Foreseeing from small pieces where a 2-RDM bound needs help: three Si–H σ bonds of trisilane

Trisilane (H₈Si₃, SMILES [SiH3][SiH2][SiH3], with its heavy atoms numbered from the left). Bond lengths in Å: Si1–H4, Si1–H5 1.47; Si1–H6 1.46. We keep 6 electrons in 6 localized RHF/cc-pVDZ orbitals, and freeze the other 44. Filled in the mean field: 1 = σ(Si1–H6), 2 = σ(Si1–H4), 3 = σ(Si1–H5). Empty: 4 = σ*(Si1–H4), 5 = σ*(Si1–H5), 6 = σ*(Si1–H6).

H = Σ h_pq E_pq + ½ Σ (pq|rs)(E_pq E_rs − δ_qr E_ps), where E_pq = a_p†a_q + b_p†b_q, and a and b annihilate up and down electrons. Our bounds are for this finite model, defined by these rounded integrals, with h_pq = h_qp, (pq|rs) = (qp|rs) = (rs|pq) and all others zero. Repulsion integrals under 10 were replaced by their mean field. All energies are in millihartree.
h11 = −2229, h22 = −2226, h33 = −2226, h44 = −1617, h55 = −1617, h66 = −1617, h12 = −63, h13 = −63, h14 = −63, h15 = −63, h16 = −81, h23 = −62, h24 = −81, h25 = −62, h26 = −62, h34 = −62, h35 = −81, h36 = −62, h45 = −41, h46 = −42, h56 = −42
(11|11) = 587, (11|22) = 272, (11|33) = 272, (11|44) = 300, (11|55) = 300, (11|66) = 491, (22|22) = 587, (22|33) = 272, (22|44) = 487, (22|55) = 300, (22|66) = 299, (33|33) = 587, (33|44) = 300, (33|55) = 487, (33|66) = 299, (44|44) = 456, (44|55) = 315, (44|66) = 315, (55|55) = 456, (55|66) = 315, (66|66) = 460
(14|14) = 17, (15|15) = 17, (16|16) = 113, (24|24) = 112, (25|25) = 16, (26|26) = 16, (34|34) = 16, (35|35) = 112, (36|36) = 16, (45|45) = 21, (46|46) = 21, (56|56) = 21
(11|16) = −86, (11|24) = 42, (11|26) = 31, (11|35) = 42, (11|36) = 31, (11|45) = −16, (11|46) = 22, (11|56) = 22, (22|14) = 32, (22|16) = 42, (22|24) = −87, (22|34) = 31, (22|35) = 42, (22|45) = 23, (22|46) = 24, (22|56) = −16, (33|15) = 32, (33|16) = 42, (33|24) = 42, (33|25) = 31, (33|35) = −87, (33|45) = 23, (33|46) = −16, (33|56) = 24, (44|14) = 19, (44|16) = 40, (44|24) = −63, (44|34) = 19, (44|35) = 40, (44|45) = 12, (44|46) = 13, (55|15) = 19, (55|16) = 40, (55|24) = 40, (55|25) = 19, (55|35) = −63, (55|45) = 12, (55|56) = 13, (66|16) = −64, (66|24) = 40, (66|26) = 20, (66|35) = 40, (66|36) = 20, (66|46) = 13, (66|56) = 13
(14|46) = 14, (15|56) = 14, (25|45) = 14, (26|46) = 14, (34|45) = 14, (36|56) = 14

We want to raise a lower bound on the energy E of the lowest singlet. In a large molecule, trying every condition would be too slow. Can small pieces of it, as in the method of increments, tell us which to add? The variational 2-RDM (two-electron reduced density matrix) lower bound, or bootstrap, is a semidefinite program. Its unknowns are the one- and two-body moments (expectation values), and it minimizes ⟨H⟩ under conditions that the true state meets. The moments that it finds, the minimizer, need not be those of any state. They can be taken real, and averaged over spin rotations. We start with the sum rules ⟨N⟩ = 6, ⟨E_pq N⟩ = 6⟨E_pq⟩ and ⟨S²⟩ = 0, and with ⟨O†O⟩ ≥ 0 for every O that removes two electrons (the P condition), adds two (Q) or moves one (G). At each step we try several further conditions, and keep the cheapest that gains at least half as much as the best.

For orbital 1, say, α1 = a1†a1, β1 = b1†b1, α1′ = 1 − α1, n1 = E11, m1 = 2 − n1, S1 is its spin, and z1 and d1 project on zero and double occupation. A configuration lists the number of electrons in each orbital. The upper bound comes from a truncated configuration-interaction (CI) trial state, here CI with no singly occupied orbital (DOCI), at −8367.819. Its main configurations, with their weights rounded down, are 222000 97.6%, 022002 0.78%, 202200 0.77%, 220020 0.77%. We build several such states with the help of full CI, which is affordable here, and pick one with a small error. Full CI also guides the search, by showing how much is left to gain. Numbers are computed in floating point unless they are called proved. Proved bounds are rounded outwards. Unproved energies and gains can be off by 1 in their last digit, as we round them so that they add up. Working uses the printed numbers, an expectation value given without working uses the unrounded moments, and a 0 may be a small number rounded.

We group each empty orbital with the filled one with which it has the largest exchange integral (pq|pq), which gives {1,6}, {2,4} and {3,5}. A piece is a few of these groups, with the other orbitals frozen at their mean-field occupations. P, Q and G are exact for two electrons or two holes, so the error starts with pairs of groups. We compare them with the lowest singlet of each such piece that has two to four empty orbitals.
piece | filled orbitals | gap
{1,2,4,6} | σ(Si1–H6) and σ(Si1–H4) | 0.329
{1,3,5,6} | σ(Si1–H6) and σ(Si1–H5) | 0.329
{2,3,4,5} | σ(Si1–H4) and σ(Si1–H5) | 0.342
If these errors simply added, the whole bound's would be 1.000.

Step 1. P, Q and G give −8370.167, which leaves a gap of 2.348. We show a few of the moments, rounded, in units of 10⁻⁴. We mostly pick ones that differ a lot from the trial state's, or that a test below depends on.
moment | meaning | trial state | minimizer
d4 | σ*(Si1–H4) doubly occupied | 80 | 93
m2m3 | holes in σ(Si1–H4) times holes in σ(Si1–H5) | 3 | 147
m2n4 | holes in σ(Si1–H4) times electrons in σ*(Si1–H4) | 314 | 364
n4n5 | electrons in σ*(Si1–H4) times electrons in σ*(Si1–H5) | 3 | 148
n4n6 | electrons in σ*(Si1–H4) times electrons in σ*(Si1–H6) | 3 | 142
E42² | a pair from σ(Si1–H4) to σ*(Si1–H4) | −1766 | −1864
E54n6 | an electron from σ*(Si1–H4) to σ*(Si1–H5), times electrons in σ*(Si1–H6) | 0 | −70
Against the trial state, the minimizer changes the terms of H that move no electrons by +4.66. Among the others, it saves most on moving a pair from σ(Si1–H4) to σ*(Si1–H4) (−1.10), then a pair from σ(Si1–H5) to σ*(Si1–H5) (−1.10), then a pair from σ(Si1–H6) to σ*(Si1–H6) (−1.06).
With K = n4 + n5 + n6 electrons excited, ⟨K(K − 1)⟩/⟨K⟩ would be 1 for double excitations alone. It is 1.03 in the trial state and 2.54 in the minimizer, whose excitations come in larger bunches.

To find the numbered tests, we scan thousands of simple inequalities at the minimizer, and pick a few that it breaks, favouring short ones with a large estimated gain.

Erdahl's T2 condition is ⟨O†O + OO†⟩ ≥ 0 for any sum O of products of a creator followed by two annihilators. The three-body terms cancel. T2′ extends T2 by letting each of its two squares add its own single annihilators, on any of the same orbitals, to O.
(1) This tests the amplitude for moving a pair from σ*(Si1–H4) to σ*(Si1–H6) with the T2′ operators u = E64a2, v = E46a2 and w = m3a2, writing (u,v) for ⟨u†v + vu†⟩.
(u,u) = ⟨n4 − ½ m2n4 + ½ m2n6 − ½ n4n6 − 2 S4·S6⟩ = 186 − ½(364) + ½(145) − ½(142) − 2(0) = 5.5
(v,v) = ⟨n6 + ½ m2n4 − ½ m2n6 − ½ n4n6 − 2 S4·S6⟩ = 187 + ½(364) − ½(145) − ½(142) − 2(0) = 225.5
(w,w) = ⟨m3 + 2 z3⟩ = 186 + 2(92) = 370
(u,v) = ⟨E64²⟩ = 60
(u,w) = ⟨E64m3⟩ = −80
(v,w) = ⟨E64m3⟩ = −80
For O = 8u − 2v + w, (O,O) = 64(5.5) + 4(225.5) + 370 − 32(60) + 16(−80) − 4(−80) = −1256, which is impossible. The trial state gives 879.

(2) This tests the amplitude for moving an electron from σ*(Si1–H4) to σ*(Si1–H6) with the T2′ operators u = b4†a4b6, v = b4†a5b6 and w = β3′a4.
(u,u) = ⟨α4β4′β6 + α4′β4β6′⟩ = ⟨½ n4 − d4 − ⅔ S4·S6⟩ = ½(186) − 93 − ⅔(0) = 0
(v,v) = ⟨β4′α5β6 + β4α5′β6′⟩ = ⟨½ n4 − ¼ n4n5 − ¼ n4n6 + ¼ n5n6 + ⅓ S4·S5 − ⅓ S4·S6 − ⅓ S5·S6⟩ = ½(186) − ¼(148) − ¼(142) + ¼(142) + ⅓(0) − ⅓(0) − ⅓(0) = 56
(w,w) = ⟨β3′α4 + β3′α4′⟩ = ⟨½ m3⟩ = ½(186) = 93
(u,v) = ⟨−a5†a4β4 + a5†a4β6⟩ = ⟨−½ n4E54 + ⅓ E54n6 + ⅙ E64E56⟩ = −½(−1) + ⅓(−70) + ⅙(35) = −17
(u,w) = ⟨−b6†b4β3′⟩ = ⟨−⅙ E64m3 − ⅙ E63E34⟩ = −⅙(−80) − ⅙(−39) ≈ 19.8
(v,w) = 0
For O = 5u + v − w, (O,O) = 25(0) + 56 + 93 + 10(−17) − 10(19.8) − 2(0) = −219, which is impossible. The trial state gives 159.

T1 is like T2, but for products of three annihilators. Braces limit O to some orbitals. Doublet or quartet limits O to that spin. We can ask that a few orbitals have a positive reduced density matrix, with only the electron numbers and spins that the other orbitals can complete. Its higher moments are new unknowns, shared with any other condition on those orbitals.
A condition's cost is its number of Lagrange multipliers: one for an equation or inequality, and r(r + 1)/2 for each spin block with r rows, which makes 2034 for P, Q and G. Its gain is the rise in the bound when we add it and solve again. Its gain in its piece is defined in the same way, for the piece made of its own orbitals, with the conditions kept so far that lie there.
condition | cost | gain in its piece | gain
T1 on {1,3,5,6} | 220 | 0.322 | 0.261
quartet T2 on {1,2,4,6} | 300 | 0.322 | 0.307
quartet T2 on {1,3,5,6} | 300 | 0.322 | 0.307
quartet T2 on {2,3,4,5} | 300 | 0.335 | 0.298
density matrix of {1,2,4,6} | 860 | 0.329 | 0.543
density matrix of {2,3,4,5} | 860 | 0.342 | 0.543
We keep quartet T2 on {1,2,4,6}, and the gap falls to 2.041.

Step 2.
moment | meaning | trial state | minimizer
d6 | σ*(Si1–H6) doubly occupied | 81 | 91
m2m3 | holes in σ(Si1–H4) times holes in σ(Si1–H5) | 3 | 151
n4n5 | electrons in σ*(Si1–H4) times electrons in σ*(Si1–H5) | 3 | 151
n5n6 | electrons in σ*(Si1–H5) times electrons in σ*(Si1–H6) | 3 | 146
E53² | a pair from σ(Si1–H5) to σ*(Si1–H5) | −1766 | −1872
⟨K(K − 1)⟩/⟨K⟩ is 2.38, against 1.03 in the trial state.

The negative eigenvalues of the whole T1 matrix, over spin orbitals, add up to −844 in those units, with most weight on products of the orbitals 234 (6%), 136 (6%), 235 (6%) and 135 (6%). Those of T2 add up to −3871, led by 5†34 (3%), 5†36 (3%), 5†35 (3%) and 2†35 (2%).

(3) This tests the amplitude for moving an electron from σ*(Si1–H5) to σ*(Si1–H6) with the T2′ operators u = b6†b5a6, v = b6†a4b5 and w = β2′a6.
(u,u) = ⟨β5α6β6′ + β5′α6′β6⟩ = ⟨½ n6 − d6 − ⅔ S5·S6⟩ = ½(182) − 91 − ⅔(0) = 0
(v,v) = ⟨α4β5β6′ + α4′β5′β6⟩ = ⟨½ n6 + ¼ n4n5 − ¼ n4n6 − ¼ n5n6 − ⅓ S4·S5 + ⅓ S4·S6 − ⅓ S5·S6⟩ = ½(182) + ¼(151) − ¼(86) − ¼(146) − ⅓(0) + ⅓(0) − ⅓(0) ≈ 71
(w,w) = ⟨β2′α6 + β2′α6′⟩ = ⟨½ m2⟩ = ½(181) = 90.5
(u,v) = ⟨−a6†a4β5 + a6†a4β6⟩ = ⟨½ E64n6 − ⅓ E64n5 − ⅙ E54E65⟩ = ½(−2) − ⅓(−79) − ⅙(39) ≈ 18.8
(u,w) = ⟨b6†b5β2′⟩ = ⟨⅙ E65m2 + ⅙ E62E25⟩ = ⅙(−76) + ⅙(−39) ≈ −19.2
(v,w) = 0
For O = 6u − v + w, (O,O) = 36(0) + 71 + 90.5 − 12(18.8) + 12(−19.2) − 2(0) = −294.5, which is impossible. The trial state gives 160.

(4) This tests the amplitude for moving a pair from σ*(Si1–H5) to σ*(Si1–H6) with the T2′ operators u = E65a3, v = E56a3 and w = m2a3.
(u,u) = ⟨n5 − ½ m3n5 + ½ m3n6 − ½ n5n6 − 2 S5·S6⟩ = 187 − ½(368) + ½(149) − ½(146) − 2(0) = 4.5
(v,v) = ⟨n6 + ½ m3n5 − ½ m3n6 − ½ n5n6 − 2 S5·S6⟩ = 182 + ½(368) − ½(149) − ½(146) − 2(0) = 218.5
(w,w) = ⟨m2 + 2 z2⟩ = 181 + 2(89) = 359
(u,v) = ⟨E65²⟩ = 58
(u,w) = ⟨E65m2⟩ = −76
(v,w) = ⟨E65m2⟩ = −76
For O = 9u − 2v + w, (O,O) = 81(4.5) + 4(218.5) + 359 − 36(58) + 18(−76) − 4(−76) = −1554.5, which is impossible. The trial state gives 825.

condition | cost | gain in its piece | gain
T1 on {1,3,5,6} | 220 | 0.322 | 0.292
density matrix of {1,2,4,6} | 860 | 0.007 | 0.236
density matrix of {1,3,5,6} | 860 | 0.329 | 0.595
density matrix of {2,3,4,5} | 860 | 0.342 | 0.600
T2′ on {1,2,4,6} | 2928 | 0.007 | 0.067
T2′ on {2,3,4,5} | 2928 | 0.342 | 0.463
We keep the density matrix of {2,3,4,5}, and the gap falls to 1.441.

Step 3.
moment | meaning | trial state | minimizer
m1m3 | holes in σ(Si1–H6) times holes in σ(Si1–H5) | 3 | 182
m1n5 | holes in σ(Si1–H6) times electrons in σ*(Si1–H5) | 5 | 184
E53² | a pair from σ(Si1–H5) to σ*(Si1–H5) | −1766 | −1837
E61² | a pair from σ(Si1–H6) to σ*(Si1–H6) | −1775 | −1858
E54m1 | an electron from σ*(Si1–H4) to σ*(Si1–H5), times holes in σ(Si1–H6) | 0 | −113
⟨K(K − 1)⟩/⟨K⟩ is 2.05, against 1.03 in the trial state.

(5) This tests the amplitude for moving an electron from σ*(Si1–H4) to σ*(Si1–H5) with the T2 operators u = b4†a1a4, v = b5†a1a5 and w = b4†a1a5.
(u,u) = ⟨α1α4β4′ + α1′α4′β4⟩ = ⟨½ n4 − d4 + ⅔ S1·S4⟩ = ½(176) − 87 + ⅔(0) = 1
(v,v) = ⟨α1α5β5′ + α1′α5′β5⟩ = ⟨½ n5 − d5 + ⅔ S1·S5⟩ = ½(180) − 89 + ⅔(0) = 1
(w,w) = ⟨α1β4′α5 + α1′β4α5′⟩ = ⟨½ n5 + ¼ m1n4 − ¼ m1n5 − ¼ n4n5 + ⅓ S1·S4 + ⅓ S1·S5 + ⅓ S4·S5⟩ = ½(180) + ¼(102) − ¼(184) − ¼(9) + ⅓(0) + ⅓(0) + ⅓(0) ≈ 67
(u,v) = ⟨−a4†b5†b4a5⟩ = ⟨⅔ S4·S5⟩ = ⅔(0) = 0
(u,w) = ⟨a5†a4 − a5†a4α1′ − a5†a4β4⟩ = ⟨½ E54 − ½ n4E54 − ⅙ E54m1 − ⅙ E51E14⟩ = ½(3) − ½(1) − ⅙(−113) − ⅙(−57) ≈ 29.3
(v,w) = ⟨b5†b4α1′ − b5†b4α5⟩ = ⟨−½ E54n5 + ⅓ E54m1 − ⅙ E51E14⟩ = −½(1) + ⅓(−113) − ⅙(−57) ≈ −28.7
For O = 2u − 2v − w, (O,O) = 4(1) + 4(1) + 67 − 8(0) − 4(29.3) + 4(−28.7) = −157, which is impossible. The trial state gives 79.

condition | cost | gain in its piece | gain
T1 on {2,3,4,5} | 220 | 0.000 | 0.000
density matrix of {1,2,4,6} | 860 | 0.007 | 0.291
density matrix of {1,3,5,6} | 860 | 0.329 | 0.721
T2′ on {1,2,4,6} | 2928 | 0.007 | 0.126
T2′ on {1,3,5,6} | 2928 | 0.329 | 0.620
T2′ on {2,3,4,5} | 2928 | 0.000 | 0.000
The last addition has raised the gain of the density matrix of {1,2,4,6} from 0.236 to 0.291. We keep the density matrix of {1,3,5,6}, and the gap falls to 0.720.

At three of the three steps, a condition with the largest gain in its piece also gained most in the whole. But at two of those steps it shared that largest gain with one that did worse in the whole. These three additions cost 2020. Leaving out each addition in turn would lose 0.430, 0.726 and 0.721. For comparison, P, Q and G would leave 0.649 with all of T1 at a cost of 2695, or 0.446 with all of T2′ at a cost of 30201.

For the conditions that we kept, the Lagrange multipliers write H as a constant plus terms with nonnegative expectation values (a sum-of-squares certificate, too long to print). Rounding them and the trial state, checking in exact arithmetic and rounding the result outwards proves −8368.540 ≤ E ≤ −8367.818.
Evaluating the certificate in the trial state shows where the remaining gap is, rounded so as to add up: 0.143 in P, 0.044 in Q, 0.313 in G, 0.114 in quartet T2 on {1,2,4,6}, 0.054 in the density matrix of {2,3,4,5} and 0.052 in the density matrix of {1,3,5,6}. Full CI gives −8368.255, so 0.436 of the gap is the trial state's own error.